Raising a lower bound a few operators at a time: 5 electrons in 5 orbitals of H₂B···CH₃···SCH₃ with C1 2.29 Å from B and 2.04 Å from S, with one electron removed

The reacting complex H₂B···CH₃···SCH₃, with C1 2.29 Å from B and 2.04 Å from S, in a straight line. We keep 5 electrons in 5 atom-centred combinations of ROHF/6-31G orbitals of the doublet, and freeze the other 36. They are 1 = p(C1→S), 2 = sp(S→C1), 3 = pz(S), 4 = sp(B), 5 = pz(B).

Let a_p and b_p remove an up and a down electron from orbital p, and E_pq = a_p†a_q + b_p†b_q. Then H = Σ h_pq E_pq + ½ Σ (pq|rs) (E_pq E_rs − δ_qr E_ps) is defined by these rounded integrals, with h_pq = h_qp and (pq|rs) = (qp|rs) = (rs|pq). Any others are set to zero. That can drop small repulsion integrals, apart from their mean field, which we add to h. With that and the rounding, this H is only a model of the active space. Energies are in millihartree.
h11 = −1573, h22 = −1815, h33 = −1671, h44 = −976, h55 = −854, h12 = −244, h14 = 111, h24 = 9, h35 = 9
(11|11) = 692, (11|22) = 345, (11|33) = 264, (11|44) = 270, (11|55) = 211, (22|22) = 546, (22|33) = 439, (22|44) = 149, (22|55) = 130, (33|33) = 467, (33|44) = 134, (33|55) = 119, (44|44) = 530, (44|55) = 442, (55|55) = 483
(12|12) = 11, (14|14) = 4, (23|23) = 35, (45|45) = 43
(11|12) = 2, (11|14) = 22, (11|24) = −6, (22|12) = 18, (22|14) = 5, (22|24) = −5, (33|12) = 4, (33|14) = 3, (33|24) = −2, (44|12) = −6, (44|14) = −2, (44|24) = −5, (55|12) = −3, (55|24) = −4, (55|35) = 2

Here we take one electron away, and keep the same orbitals and geometry.

E₀ is the lowest energy of this finite-basis H for N↑ = 2 up and N↓ = 2 down electrons. Write u_p = a_p†a_p and d_p = b_p†b_p for the occupations. ⟨H⟩ is linear in the moments, the expectation values of normal-ordered products, which make up the reduced density matrices (RDMs). As H is real, we can take the state to be real, so that a product and its adjoint have the same moment. We also average every state over exchanging up and down, so that ⟨d1⟩ = ⟨u1⟩ and so on. Minimizing ⟨H⟩ over all values of the moments that meet a chosen set of necessary conditions is a semidefinite program, and gives a lower bound (the variational 2-RDM method, or bootstrap).

The N-representability conditions that we impose are:
- Sum rules: ⟨(N↑ − 2)X⟩ = ⟨(N↓ − 2)X⟩ = 0, where X is 1, a_p†a_q or b_p†b_q.
- Box bounds: a product of occupations has a moment between 0 and 1, and any other moment is within ±0.5.
- ⟨A†A⟩ ≥ 0 for each single operator A that is a product of one or two creators or annihilators.
- The square O†O has ⟨O†O⟩ ≥ 0 for every real combination O of the operators in a chosen basis, so that their moment matrix ⟨A†B⟩ is positive semidefinite. It has a block for each way of changing N↑ and N↓, up to exchanging them: a†a (with b†b and 1), a†b, aa, ba, a†a†, a†b†, a and a†. Complete blocks give the P (pair), Q (hole pair) and G (particle–hole) conditions.

This H is small enough to diagonalize, so we do that first. To make a trial state, we take the main kets of the exact lowest state, and optimize and round their amplitudes. This trial state, which we don't normalize, gives an upper bound. In its kets, pq creates the singlet pair a_p†b_q† + a_q†b_p†, and pp creates a_p†b_p†.
ψ = 100|12 33⟩ + 87|11 33⟩ + 65|22 33⟩ − 42|24 33⟩ − 40|14 33⟩ + 8|33 44⟩ − 7|12 35⟩ − 7|22 35⟩ − 6|11 22⟩ − 4|11 35⟩ + 4|14 22⟩ + |14 35⟩ + |24 35⟩
Its energy is U ≈ −4932.521, and its correlation energy, counted from the determinant of its most occupied natural orbitals, is 20. The orbitals hold 0.99, 0.83, 1.99, 0.18 and 0.01 electrons. By the gap we mean U minus the lower bound, and by a gain or loss a rise or fall of the lower bound. We also solve with complete blocks beforehand, and use that bound and E₀ to judge our progress and decide when to stop.

We start with these operators in the basis:
Complete blocks: ba, a†a†
The bound is then −5139.1.

At each step we look for single operators or small groups that would rule out the current minimizer, and shortlist them, mainly by cheap estimates that use ψ. We try each candidate by solving again, and keep the one that raises the bound most per operator. Those that we show or work through are picked afterwards: the winner, and a sample that favours large gains and violations. Choices are made before rounding, and ties or very near ties are broken arbitrarily. Gains, losses and computed bounds follow from the rounded gaps, so a very small gain or loss shows as zero. Moments, matrix entries, weights and other diagnostics are each rounded from unrounded values, so they can disagree in the last digits, or show as zero when small. Numbers are computed in floating point unless they are called proved. Proved bounds are rounded outwards, and the windows between them come from the printed numbers, as do percentages. By the minimizer we mean the optimal moments, taken near their analytic centre if they aren't unique.

In tables, O combines the new operators, and perhaps some already in the basis, so that its square has a negative average at the minimizer.

Steps 1 to 6, showing only what we keep:
step | gap | add | O | ⟨O†O⟩ | in ψ | gain
1 | 206.6 | a1†b1†, a1†b2†, a1†b4† | a1†b1† − 0.7 a1†b4† + 0.6 a1†b2† | −0.82 | 0.068 | 60.0
2 | 146.6 | a2†b2† | a2†b2† + 0.6 a1†b2† | −0.24 | 0.082 | 15.2
3 | 131.4 | a4†b2† | a1†b1† − 0.9 a1†b4† − 0.8 a2†b2† + 0.7 a4†b2† | −0.25 | 0.17 | 12.8
4 | 118.6 | a4†b4† | a1†b4† − a4†b4† − 0.5 a1†b1† | −0.13 | 0.84 | 8.5
5 | 110.1 | a3†b3† | a3†b3† + 0.8 a2†b2† + 0.6 a1†b2† | −0.63 | 0.037 | 12.9
6 | 97.2 | a3a1, a3a2 | a3a2 − 0.6 a3a1 | −0.15 | 0.068 | 11.8

The dual solution is a certificate: it writes ⟨H⟩ as the bound plus nonnegative terms, such as weighted squares. A term's slack is its value in ψ, so the slacks add up to the gap and show where the bound, or ψ, falls short. In a tight certificate, an operator's square can therefore have a large weight only if the operator nearly annihilates ψ. A certificate's split into squares isn't unique, so squares that we quote in different places can come from different splits.

Step 7. The gap is 85.4. We try 16 candidates, and show 7.
Slack in each block or other part of the certificate, leaving out any that rounds to zero: aa 5, ba 47, a†a† 13, a†b† 20.
Terms with most slack, taking at most one from each block: the square of b3a2 + b2a3 − 0.14 b3a1 − 0.14 b1a3 + … with weight 49 has 31; the square of a1†b1† − 0.7 a2†b2† − 0.7 a1†b4† + 0.34 a4†b4† + … with weight 158 has 16; the square of a1†a2† − 0.05 a1†a4† + … with weight 162 has 12.
(a) The minimizer has ⟨u4⟩ = 0.35 (0.09 in ψ). For A = a1†b4†, B = a2†b4† and C = a4†b4†,
⟨A†A⟩ = 1 − ⟨u1⟩ − ⟨u4⟩ + ⟨u1d4⟩ = 0.274
⟨A†B⟩ = −⟨a1†a2⟩ + ⟨d4a1†a2⟩ = −0.283, ⟨B†B⟩ = 1 − ⟨u2⟩ − ⟨u4⟩ + ⟨u2d4⟩ = 0.38
⟨A†C⟩ = −⟨a1†a4⟩ + ⟨d4a1†a4⟩ = 0.171, ⟨B†C⟩ = −⟨a2†a4⟩ + ⟨d4a2†a4⟩ = 0.032, ⟨C†C⟩ = 1 − 2⟨u4⟩ + ⟨u4d4⟩ = 0.31
So O = A + 0.7B − 0.6C has ⟨O†O⟩ = −0.056, against 0.084 in ψ.
Adding a2†b4† gains 5.8.
(b) The minimizer has ⟨u4⟩ = 0.35 (0.09 in ψ). For A = a4†b1†, B = a4†b2† and C = a4†b4†,
⟨A†A⟩ = 1 − ⟨u1⟩ − ⟨u4⟩ + ⟨u1d4⟩ = 0.274
⟨A†B⟩ = −⟨a1†a2⟩ + ⟨d4a1†a2⟩ = −0.283, ⟨B†B⟩ = 1 − ⟨u2⟩ − ⟨u4⟩ + ⟨u2d4⟩ = 0.38
⟨A†C⟩ = −⟨a1†a4⟩ + ⟨d4a1†a4⟩ = 0.171, ⟨B†C⟩ = −⟨a2†a4⟩ + ⟨d4a2†a4⟩ = 0.032, ⟨C†C⟩ = 1 − 2⟨u4⟩ + ⟨u4d4⟩ = 0.31
So O = A + 0.7B − 0.6C has ⟨O†O⟩ = −0.056, against 0.084 in ψ.
Adding a4†b1† gains 4.6.
(c) The minimizer has ⟨a1†b3†b1a3⟩ = −0.38 (0.00 in ψ; coefficient 0 in ⟨H⟩), ⟨u1⟩ = 0.43 and ⟨u1u3⟩ = 0.40. For O = a3†a1 + b3†b1,
⟨O†O⟩ = 2[⟨u1⟩ − ⟨u1u3⟩] + 2⟨a1†b3†b1a3⟩ = 0.06 − 0.76 = −0.70, against 0.006 in ψ.
Adding a3†a1 and b3†b1 gains 2.2.
Gains from other candidates: a5a4 → 0.0; a1†b3†, a2†b3† and a3†b2† → 12.3; a2†b1† → 0.4; a2†b3† and a3†b2† → 10.7.
We keep a2†b4†, which puts a pair into sp(S→C1) and sp(B).

Step 8. The gap is 79.6. We try 15 candidates, and show 8.
The off-diagonal moments that lower the minimizer's energy most, relative to ψ, are ⟨a2†b3†b2a3⟩ = −0.21 (0.00 in ψ; coefficient 70 in ⟨H⟩, counting every term with this moment), ⟨a3†a5⟩ = −0.16 (−0.06 in ψ; coefficient 36 in ⟨H⟩), ⟨u2a1†a4⟩ = −0.16 (0.00 in ψ; coefficient 20 in ⟨H⟩) and ⟨d3a1†a2⟩ = 0.26 (0.43 in ψ; coefficient 16 in ⟨H⟩).
The minimizer has ⟨u2u3⟩ = 0.20 (0.41 in ψ), ⟨a1†a3†a5a4⟩ = 0.08 (0.00 in ψ; coefficient 0 in ⟨H⟩), ⟨a2†a3†a5a4⟩ = −0.022 (0.004 in ψ; coefficient 0 in ⟨H⟩), ⟨u1u3⟩ = 0.40, ⟨u4u5⟩ = 0 and ⟨u3a1†a2⟩ = 0.28. For O = a5a4 + 0.8 a3a2 − 0.6 a3a1,
⟨O†O⟩ = ⟨u4u5⟩ + 0.64⟨u2u3⟩ + 0.36⟨u1u3⟩ + 1.6⟨a2†a3†a5a4⟩ − 1.2⟨a1†a3†a5a4⟩ − 0.96⟨u3a1†a2⟩ = 0.000 + 0.128 + 0.144 − 0.035 − 0.096 − 0.269 = −0.128, against 0.025 in ψ.
Adding a5a4 gains 0.0.
Other candidates:
add | O | ⟨O†O⟩ | in ψ | gain
a3†a1, b3†b1 | a3†a1 + b3†b1 | −0.75 | 0.006 | 1.3
a5a1 | a3a2 + 0.9 a5a1 − 0.7 a3a1 | −0.10 | 0.041 | 0.0
a4a3 | a4a3 − 0.3 a3a1 | −0.055 | 0.0091 | 2.1
a1†b3†, a2†b3†, a3†b2† | a3†b2† + 0.9 a2†b3† + 0.6 a1†b3† | −0.61 | 0.002 | 10.5
a2†b3†, a3†b1†, a3†b2† | a2†b3† + 0.9 a3†b2† + 0.6 a3†b1† | −0.61 | 0.002 | 10.5
a2†b3†, a3†b2† | a2†b3† + a3†b2† | −0.33 | 0.003 | 9.0
a4†b1† | a1†b4† + a4†b1† − 0.8 a4†b4† − 0.6 a1†b1† + 0.6 a2†b4† + 0.6 a4†b2† | −0.15 | 0.084 | 2.7
We keep a2†b3† and a3†b2†. Since a2†b3† puts an electron into the nearly full pz(S), it nearly annihilates ψ, and its square averages to only 0.0017 there. The new certificate has a2†b3† in the square of a2†b3† + a3†b2†, with weight 35, and its cross terms with a2†b3† supply all of the coefficient 70 of ⟨a2†b3†b2a3⟩ in ⟨H⟩.

Step 9. The gap is 70.6. We try 24 candidates, and show 6.
Gains from some candidates: u1, u3, d1 and d3 → 13.7; a1†b3, a2†b3 and a4†b3 → 4.4; a1†b3† and a3†b4† → 2.6; a3†b1† → 1.5; a4†b1† → 3.0; a5†b3† → 0.2.
A larger group can help where its members can't. So when progress is slow, we may also add many of a block's operators at once, and repeatedly drop those that the certificate needs least. Of the groups along the way that are small enough for one step (never over 14) and keep over 15% of the gain that the pruning starts with, we take the one that gains most per operator. Blocks that are hardly violated or lack fewer than four operators are left out. A dash means that the operators added gain too little to be worth pruning, or that pruning left no such group.
block | lowest eigenvalue if complete | missing operators | gain from all | group left by pruning | its gain | per operator
a†a | −0.53 | 51 | 68.0 | u2, u3, d1, b2†b1, d3, b4†b1 | 38.5 | 6.4
a†b | −0.34 | 25 | 12.1 | a1†b3, a2†b3, a4†b3 | 4.4 | 1.5
aa | −0.14 | 8 | 8.6 | a2a1, a4a1, a4a2, a4a3 | 7.8 | 2.0
a†b† | −0.28 | 15 | 6.4 | – | – | –
We keep u2, u3, d1, b2†b1, d3 and b4†b1.

Step 10. The gap is 32.1. We try 29 candidates.
Off the diagonal, the energy is lowered most by ⟨a1†a4⟩ = −0.227 (−0.206 in ψ; coefficient 444 in ⟨H⟩), ⟨a3†a5⟩ = −0.18 (−0.06 in ψ; coefficient 36 in ⟨H⟩), ⟨a2†b3†b2a3⟩ = −0.05 (0.00 in ψ; coefficient 70 in ⟨H⟩) and ⟨u4a1†a2⟩ = 0.14 (0.00 in ψ; coefficient −24 in ⟨H⟩).
As a check, we then solve for each operator not yet in block a†a, with these gains: the constant → 2.0; u1 → 1.4; a1†a2 → 0.1; a1†a3 → 0.0; a1†a4 → 0.1; a1†a5 → 0.0; a2†a1 → 3.7; a2†a3 → 0.0; a2†a4 → 0.0; a2†a5 → 0.0; a3†a1 → 0.0; a3†a2 → 0.0; a3†a4 → 0.0; a3†a5 → 0.3; a4†a1 → 0.0; a4†a2 → 0.2; a4†a3 → 0.0; u4 → 0.3; a4†a5 → 0.0; a5†a1 → 0.0; a5†a2 → 0.0; a5†a3 → 0.0; a5†a4 → 0.0; u5 → 0.0; b1†b2 → 6.6; b1†b3 → 0.0; b1†b4 → 0.4; b1†b5 → 0.0; d2 → 0.8; b2†b3 → 0.0; b2†b4 → 4.9; b2†b5 → 0.0; b3†b1 → 0.0; b3†b2 → 0.0; b3†b4 → 0.0; b3†b5 → 1.3; b4†b2 → 4.6; b4†b3 → 0.0; d4 → 2.6; b4†b5 → 0.0; b5†b1 → 0.0; b5†b2 → 0.0; b5†b3 → 0.1; b5†b4 → 0.0; d5 → 1.6.
The best of these is also the best of our candidates. We keep b1†b2, which moves an electron from sp(S→C1) to p(C1→S). The operator b1†b2 − 0.9 d1 takes an electron from the antibonding combination of sp(S→C1) and p(C1→S), φ2 − 0.9φ1 (where φ_p is orbital p), which holds only 0.018 down electrons. So its square averages to only 0.031 in ψ, against 0.42 for b1†b2 alone. The new certificate has b1†b2 in the square of d1 + 0.51 b2†b1 − 0.35 u3 − 0.33 b1†b2 + …, with weight 389, and its cross terms with b1†b2 supply −254 of the coefficient −976 of ⟨a1†a2⟩ in ⟨H⟩.

Step 11. The gap is 25.45. We try 30 candidates, and show 14.
(a) The minimizer has ⟨u2d4⟩ = 0.216 (0.05 in ψ), ⟨d4a1†a2⟩ = 0.135 (0.04 in ψ; coefficient −24 in ⟨H⟩), ⟨u4⟩ = 0.276 and ⟨u1d4⟩ = 0.09. For O = a2†b4 + 0.6 a1†b4,
⟨O†O⟩ = [⟨u4⟩ − ⟨u2d4⟩] + 0.36[⟨u4⟩ − ⟨u1d4⟩] − 1.2⟨d4a1†a2⟩ = 0.060 + 0.067 − 0.162 = −0.035, against 0.0079 in ψ.
Adding a1†b4 and a2†b4 gains 1.45.
(b) The minimizer has ⟨u4a1†a2⟩ = 0.15 (0.00 in ψ; coefficient −24 in ⟨H⟩) and ⟨u2d4⟩ = 0.22 (0.05 in ψ). For A = d1, B = b1†b2, C = d4 and D = u2,
⟨A†A⟩ = ⟨u1⟩ = 0.432
⟨A†B⟩ = ⟨a1†a2⟩ = 0.382, ⟨B†B⟩ = ⟨u2⟩ − ⟨u1u2⟩ = 0.46
⟨A†C⟩ = ⟨u1u4⟩ = 0, ⟨B†C⟩ = ⟨u4a1†a2⟩ = 0.152, ⟨C†C⟩ = ⟨u4⟩ = 0.28
⟨A†D⟩ = ⟨u1d2⟩ = 0.261, ⟨B†D⟩ = ⟨d2a1†a2⟩ = 0.164, ⟨C†D⟩ = ⟨u2d4⟩ = 0.216, ⟨D†D⟩ = ⟨u2⟩ = 0.49
So O = A − 0.8B + 0.8C − 0.6D has ⟨O†O⟩ = −0.087, against 0.076 in ψ.
Adding d4 gains 7.64.
(c) The minimizer has ⟨a1†b3†b1a3⟩ = −0.226 (0.00 in ψ; coefficient 0 in ⟨H⟩), ⟨u1d3⟩ = 0.383 (0.49 in ψ), ⟨u1⟩ = 0.432 and ⟨u3⟩ = 0.774. For O = a1†b3† + a3†b1†,
⟨O†O⟩ = 2[1 − ⟨u1⟩ − ⟨u3⟩ + ⟨u1d3⟩] + 2⟨a1†b3†b1a3⟩ = 0.354 − 0.452 = −0.098, against 0.006 in ψ.
Adding a1†b3† and a3†b1† gains 0.37, and separately they gain 0.00 and 0.00. The new minimizer satisfies this square mainly by moving ⟨a1†b3†b1a3⟩ from −0.23 to 0.05.
Gains from other candidates: the constant → 3.46; a3†a1 and b3†b1 → 0.00; a3†a5 → 0.20; b1†b4, b2†b4 and d4 → 14.95; b2†b4 → 7.62; a5a1 → 0.00; a5a4 → 0.00; a3†b1† → 0.00; a4†b1† → 3.49; a4†b3† → 0.00; a5†b2† → 0.13.
We keep d4, which counts the down electrons in sp(B).

Step 12. The gap is 17.81. We try 30 candidates, and show 11.
Slack by part: box bounds 0.1, single operators 0.1, a†a 5.3, ba 5.9, a†a† 1.8, a†b† 4.6.
(a) The minimizer has ⟨u2u4⟩ = 0.10 (0.00 in ψ) and ⟨u1a2†a4⟩ = 0.034 (0.000 in ψ; coefficient −24 in ⟨H⟩). For A = b2†b4, B = d1, C = d3 and D = b1†b2,
⟨A†A⟩ = ⟨u4⟩ − ⟨u2u4⟩ = 0.093
⟨A†B⟩ = ⟨u1a2†a4⟩ = 0.0344, ⟨B†B⟩ = ⟨u1⟩ = 0.458
⟨A†C⟩ = ⟨u3a2†a4⟩ = −0.160, ⟨B†C⟩ = ⟨u1u3⟩ = 0.438, ⟨C†C⟩ = ⟨u3⟩ = 0.842
⟨A†D⟩ = 0, ⟨B†D⟩ = ⟨a1†a2⟩ = 0.402, ⟨C†D⟩ = ⟨u3a1†a2⟩ = 0.349, ⟨D†D⟩ = ⟨u2⟩ − ⟨u1u2⟩ = 0.47
So O = A − 0.8B + 0.5C + 0.3D has ⟨O†O⟩ = −0.015, against 0.036 in ψ.
Adding b2†b4 gains 4.70.
(b) The minimizer has ⟨a1†b3†b1a3⟩ = −0.20 (0.00 in ψ; coefficient 0 in ⟨H⟩), ⟨u1d3⟩ = 0.42 (0.49 in ψ), ⟨d3a1†a2⟩ = 0.34 (0.43 in ψ; coefficient 16 in ⟨H⟩), ⟨u1⟩ = 0.46, ⟨u2⟩ = 0.47, ⟨u3⟩ = 0.84, ⟨u2d3⟩ = 0.37, ⟨a1†a2⟩ = 0.40 and ⟨a1†b3†b2a3⟩ = −0.09. For O = a1†b3† + a3†b1† + 0.7 a2†b3†,
⟨O†O⟩ = 2[1 − ⟨u1⟩ − ⟨u3⟩ + ⟨u1d3⟩] + 0.49[1 − ⟨u2⟩ − ⟨u3⟩ + ⟨u2d3⟩] + 2⟨a1†b3†b1a3⟩ + 1.4[⟨d3a1†a2⟩ − ⟨a1†a2⟩] + 1.4⟨a1†b3†b2a3⟩ = 0.24 + 0.03 − 0.40 − 0.08 − 0.13 = −0.34, against 0.004 in ψ.
Adding a1†b3† and a3†b1† gains 0.19, and separately they gain 0.00 and 0.00. The new minimizer satisfies this square mainly by moving ⟨a1†b3†b1a3⟩ from −0.20 to 0.04.
Gains from other candidates: b4†b2 → 0.21; a1†b4 and a2†b4 → 1.26; a5a1 → 0.98; a5a4 → 0.00; a1†b3† → 0.00; a3†b4† → 0.00; a4†b1† → 2.60; a4†b3† → 0.00; a5†b2† → 0.18.
We keep b2†b4, which moves an electron from sp(B) to sp(S→C1).

Step 13. The gap is 13.11. We try 30 candidates, and show 11.
Slack by part: single operators 0.1, a†a 5.0, ba 4.4, a†a† 0.3, a†b† 3.3.
Terms with most slack: the square of d1 + 0.5 b2†b1 − 0.34 b1†b2 − 0.32 u2 + … with weight 478 has 4.7; the square of a2†b2† + 0.57 a1†b2† + 0.45 a1†b4† − 0.3 a1†b1† + … with weight 123 has 2.3.
(a) The minimizer has ⟨u2u4⟩ = 0.089 (0.00 in ψ), ⟨u4a1†a2⟩ = 0.050 (0.00 in ψ; coefficient −24 in ⟨H⟩), ⟨a1†a4⟩ = −0.231 (−0.206 in ψ; coefficient 444 in ⟨H⟩), ⟨u1⟩ = 0.475, ⟨u4⟩ = 0.180, ⟨u1u2⟩ = 0.01, ⟨u1u4⟩ = 0.015, ⟨u1a2†a4⟩ = 0.010 and ⟨u2a1†a4⟩ = −0.048. For O = b2†b4 + 0.7 b1†b4 + 0.4 b2†b1 + 0.3 d1,
⟨O†O⟩ = [⟨u4⟩ − ⟨u2u4⟩] + 0.49[⟨u4⟩ − ⟨u1u4⟩] + 0.16[⟨u1⟩ − ⟨u1u2⟩] + 0.09⟨u1⟩ − 1.4⟨u4a1†a2⟩ + 0.8[⟨a1†a4⟩ − ⟨u2a1†a4⟩] + 0.6⟨u1a2†a4⟩ + 0.42⟨a1†a4⟩ = 0.2890 (diagonal) − 0.3074 (cross terms) = −0.0184, against 0.0040 in ψ.
Adding b1†b4 gains 2.61.
(b) The minimizer has ⟨a1†b3†b1a3⟩ = −0.39 (0.00 in ψ; coefficient 0 in ⟨H⟩), ⟨u3⟩ = 0.86 and ⟨u1d3⟩ = 0.43. For O = a1†b3† + a3†b1†,
⟨O†O⟩ = 2[1 − ⟨u1⟩ − ⟨u3⟩ + ⟨u1d3⟩] + 2⟨a1†b3†b1a3⟩ = 0.19 − 0.78 = −0.59, against 0.006 in ψ.
Adding a1†b3† and a3†b1† gains 0.20, and separately they gain 0.01 and 0.01. The new minimizer satisfies this square mainly by moving ⟨a1†b3†b1a3⟩ from −0.39 to 0.03.
Gains from other candidates: a2†a1 → 1.39; u5 → 0.22; b4†b2 → 1.63; b5†b3 → 0.35; a1†b4 and a2†b4 → 0.94; a5a1 → 0.12; a1†b3†, a3†b1† and a4†b3† → 0.36; a2†b1† → 1.50; a4†b1† → 1.88.
We keep b1†b4, which moves an electron from sp(B) to p(C1→S). The operator b1†b4 + 0.4 d1 takes an electron from the antibonding combination of sp(B) and p(C1→S), φ4 + 0.4φ1, which holds only 0.002 down electrons. So its square averages to only 0.0028 in ψ, against 0.088 for b1†b4 alone. The new certificate has b1†b4 in the square of d1 + 0.48 b2†b1 − 0.34 b1†b2 + 0.2 b1†b4 + …, with weight 422, and its cross terms with b1†b4 supply 166 of the coefficient 444 of ⟨a1†a4⟩ in ⟨H⟩.

Step 14. The gap is 10.50. We try 29 candidates, and show 8.
Off the diagonal, the energy is lowered most by ⟨a1†a4⟩ = −0.229 (−0.206 in ψ; coefficient 444 in ⟨H⟩), ⟨a2†b3†b2a3⟩ = −0.04 (0.00 in ψ; coefficient 70 in ⟨H⟩) and ⟨a2†b2†b3a3⟩ = −0.051 (−0.022 in ψ; coefficient 70 in ⟨H⟩).
add | O | ⟨O†O⟩ | in ψ | gain
a1†a2 | b1†b4 + 0.8 b2†b4 + 0.6 u2 − 0.6 d4 + 0.5 a1†a2 | −0.059 | 0.017 | 1.93
a3†a5 | a3†a5 + 0.2 b1†b4 − 0.2 d4 + 0.14 u3 + 0.1 u2 | −0.0054 | 0.0064 | 0.14
a4†a2 | b2†b4 + 0.6 b1†b4 + 0.6 b2†b1 + 0.44 d1 − 0.18 u3 + 0.15 a4†a2 | −0.0023 | 0.0094 | 1.79
a1†b4, a2†b4 | a2†b4 + 0.8 a1†b4 | −0.023 | 0.0037 | 0.75
a4a3 | a4a3 − 0.8 a3a1 + 0.4 a3a2 | −0.037 | 0.0079 | 0.25
a5a4 | a5a4 − 0.5 a3a1 + 0.5 a3a2 | −0.034 | 0.0085 | 0.00
a1†b3†, a3†b1† | a1†b3† + a3†b1† | −0.59 | 0.006 | 0.01
a4†b1† | a2†b2† + 0.9 a1†b2† + 0.5 a4†b1† − 0.2 a4†b4† | −0.050 | 0.013 | 1.79
We keep a1†a2, which moves an electron from sp(S→C1) to p(C1→S). The new certificate has a1†a2 in the square of b2†b4 − 0.99 d4 + 0.83 b1†b4 + 0.58 a1†a2 + 0.11 b1†b2 + …, with weight 43, and its cross terms with a1†a2 supply 5.4 of the coefficient 22 of ⟨a1†b2†b1a2⟩ in ⟨H⟩.

Step 15. The gap is 8.57. We try 30 candidates.
Slack by part: single operators 0.1, a†a 3.9, ba 2.9, a†a† 0.3, a†b† 1.4.
Terms with most slack: the square of d1 + 0.45 b2†b1 − 0.34 b1†b2 − 0.33 u2 + … with weight 565 has 3.5; the square of b2a2 − 0.61 b4a1 − 0.61 b1a4 − 0.49 b4a4 + … with weight 47 has 1.1.
As a check, we then solve for each operator not yet in block a†a, with these gains: the constant → 0.03; u1 → 0.19; a1†a3 → 0.00; a1†a4 → 0.32; a1†a5 → 0.00; a2†a1 → 0.41; a2†a3 → 0.00; a2†a4 → 0.13; a2†a5 → 0.00; a3†a1 → 0.00; a3†a2 → 0.00; a3†a4 → 0.00; a3†a5 → 0.10; a4†a1 → 0.64; a4†a2 → 2.33; a4†a3 → 0.00; u4 → 0.46; a4†a5 → 0.00; a5†a1 → 0.00; a5†a2 → 0.00; a5†a3 → 0.00; a5†a4 → 0.00; u5 → 0.18; b1†b3 → 0.00; b1†b5 → 0.00; d2 → 0.25; b2†b3 → 0.00; b2†b5 → 0.00; b3†b1 → 0.00; b3†b2 → 0.00; b3†b4 → 0.00; b3†b5 → 0.14; b4†b2 → 0.52; b4†b3 → 0.00; b4†b5 → 0.00; b5†b1 → 0.00; b5†b2 → 0.00; b5†b3 → 0.02; b5†b4 → 0.00; d5 → 0.48.
The best of these is also the best of our candidates. We keep a4†a2, which moves an electron from sp(S→C1) to sp(B).

Step 16. The gap is 6.24. We try 30 candidates, and show 10.
Slack by part: box bounds 0.1, single operators 0.1, a†a 2.1, ba 2.0, a†a† 0.3, a†b† 1.6.
Terms with most slack: the square of d1 + 0.43 b2†b1 − 0.37 u2 − 0.32 b1†b2 + … with weight 660 has 2.0; the square of a1†b2† + 0.78 a2†b2† + 0.64 a1†b1† + 0.62 a3†b3† + … with weight 101 has 1.0; the square of b2a2 − 0.43 b2a1 − 0.43 b1a2 + 0.3 b5a3 + … with weight 58 has 0.6.
Off the diagonal, the energy is lowered most by ⟨a1†a4⟩ = −0.215 (−0.206 in ψ; coefficient 444 in ⟨H⟩), ⟨a2†b2†b3a3⟩ = −0.06 (−0.02 in ψ; coefficient 70 in ⟨H⟩), ⟨a3†a5⟩ = −0.13 (−0.06 in ψ; coefficient 36 in ⟨H⟩) and ⟨a2†b3†b2a3⟩ = −0.010 (0.000 in ψ; coefficient 70 in ⟨H⟩).
add | O | ⟨O†O⟩ | in ψ | gain
a3†a1, b3†b1 | a3†a1 + b3†b1 | −0.61 | 0.006 | 0.00
d5 | (no short one found with round coefficients and a sizeable violation) | – | – | 1.19
a5a4 | a5a4 − 0.5 a3a1 + 0.5 a3a2 | −0.026 | 0.0085 | 0.00
a1†b3†, a3†b1† | a1†b3† + a3†b1† | −0.57 | 0.006 | 0.02
a2†b5† | a2†b3† + 0.9 a3†b2† − 0.1 a2†b5† | −0.0040 | 0.0030 | 0.06
a3†b1† | a2†b3† + 0.9 a3†b1† | −0.25 | 0.004 | 0.00
a4†b1† | a1†b1† − 0.7 a2†b2† − 0.4 a1†b4† − 0.4 a4†b1† + 0.2 a4†b4† | −0.011 | 0.0059 | 0.38
a4†b3† | a3†b2† − 0.9 a4†b3† | −0.18 | 0.006 | 0.00
a5†b1† | a3†b2† + 0.7 a2†b3† + 0.1 a5†b1† | −0.0036 | 0.0030 | 0.10
a5†b3† | a3†b3† − 0.6 a5†b3† + 0.2 a2†b2† | −0.022 | 0.0062 | 0.21
We keep d5, which counts the down electrons in pz(B). The new certificate has d5 in the square of d1 − 0.71 u2 + 0.69 d4 + 0.56 d5 + …, with weight 138.

Step 17. The gap is 5.05. We try 31 candidates, and show 7.
add | O | ⟨O†O⟩ | in ψ | gain
1 | (no short one found with round coefficients and a sizeable violation) | – | – | 0.58
a3†a1, b3†b1 | a3†a1 + b3†b1 | −0.51 | 0.006 | 0.00
b5†b3 | d5 + 0.7 b2†b4 + 0.3 b2†b1 − 0.2 d1 + 0.2 b1†b2 + 0.1 b5†b3 | −0.0054 | 0.0046 | 0.00
a5a1 | a5a1 + 0.6 a3a2 − 0.5 a3a1 | −0.028 | 0.013 | 0.00
a5a4 | a5a4 − 0.6 a3a1 + 0.6 a3a2 | −0.061 | 0.012 | 0.00
a1†b3†, a3†b1† | a1†b3† + a3†b1† | −0.47 | 0.006 | 0.01
a4†b1† | a1†b1† + 0.6 a1†b2† − 0.5 a4†b1† − 0.4 a1†b4† − 0.3 a4†b2† + 0.3 a4†b4† | −0.0070 | 0.0077 | 0.50
We keep the constant.

With 26 operators added, the bound is −4936.99 and the gap is 4.47. We stop here to keep the program small.

Gains from completing one block: a†a → 1.91; a†b → 0.90; aa → 0.37; a†b† → 0.82.
Completing every block, which gives all of P, Q and G, would leave a gap of 1.485. Adding the T1 and T2 conditions as well, ⟨O†O + OO†⟩ ≥ 0 for every cubic O, would leave 0.168.

The sum-of-squares certificate for the conditions that we chose, rounded to rational numbers and verified in exact arithmetic, proves E₀ ≥ −4937.00. These are some of its main squares:
weight | operator | slack
541 | d1 + 0.49 b2†b1 − 0.44 u2 + 0.44 d4 + … | 0.92
200 | a1†b2† + 0.81 a1†b1† + 0.52 a2†b2† − 0.25 a1†b4† + … | 1.05
197 | d4 + 0.83 d5 + 0.79 d3 − 0.81 + … | 0.65
154 | b1a1 + 0.33 b4a1 + 0.33 b1a4 − 0.26 b2a1 + … | 0.14
58 | b2a1 − 0.53 b2a2 − 0.43 b1a2 + 0.32 b2a4 + … | 0.11
48 | b1a2 − 0.92 b2a2 + 0.39 b4a2 + 0.29 b4a1 + … | 0.15
To see why a1†b1† and a1†b2† go together, note that a1†b1†|22 33⟩ = −a1†b2†|12 33⟩. These kets have amplitudes 65 and 100 in ψ, so they cancel in a1†b1† + 0.65 a1†b2†. Its square averages to 0.074 in ψ, against 0.20 for a1†b1† alone.

With the trial state, we have proved −4937.00 ≤ E₀ ≤ −4932.52, a window of 4.48, or 22% of ψ's correlation energy. Our earlier diagonalization gave E₀ ≈ −4932.69, so the lower bound is off by 4.31 and the upper by 0.17.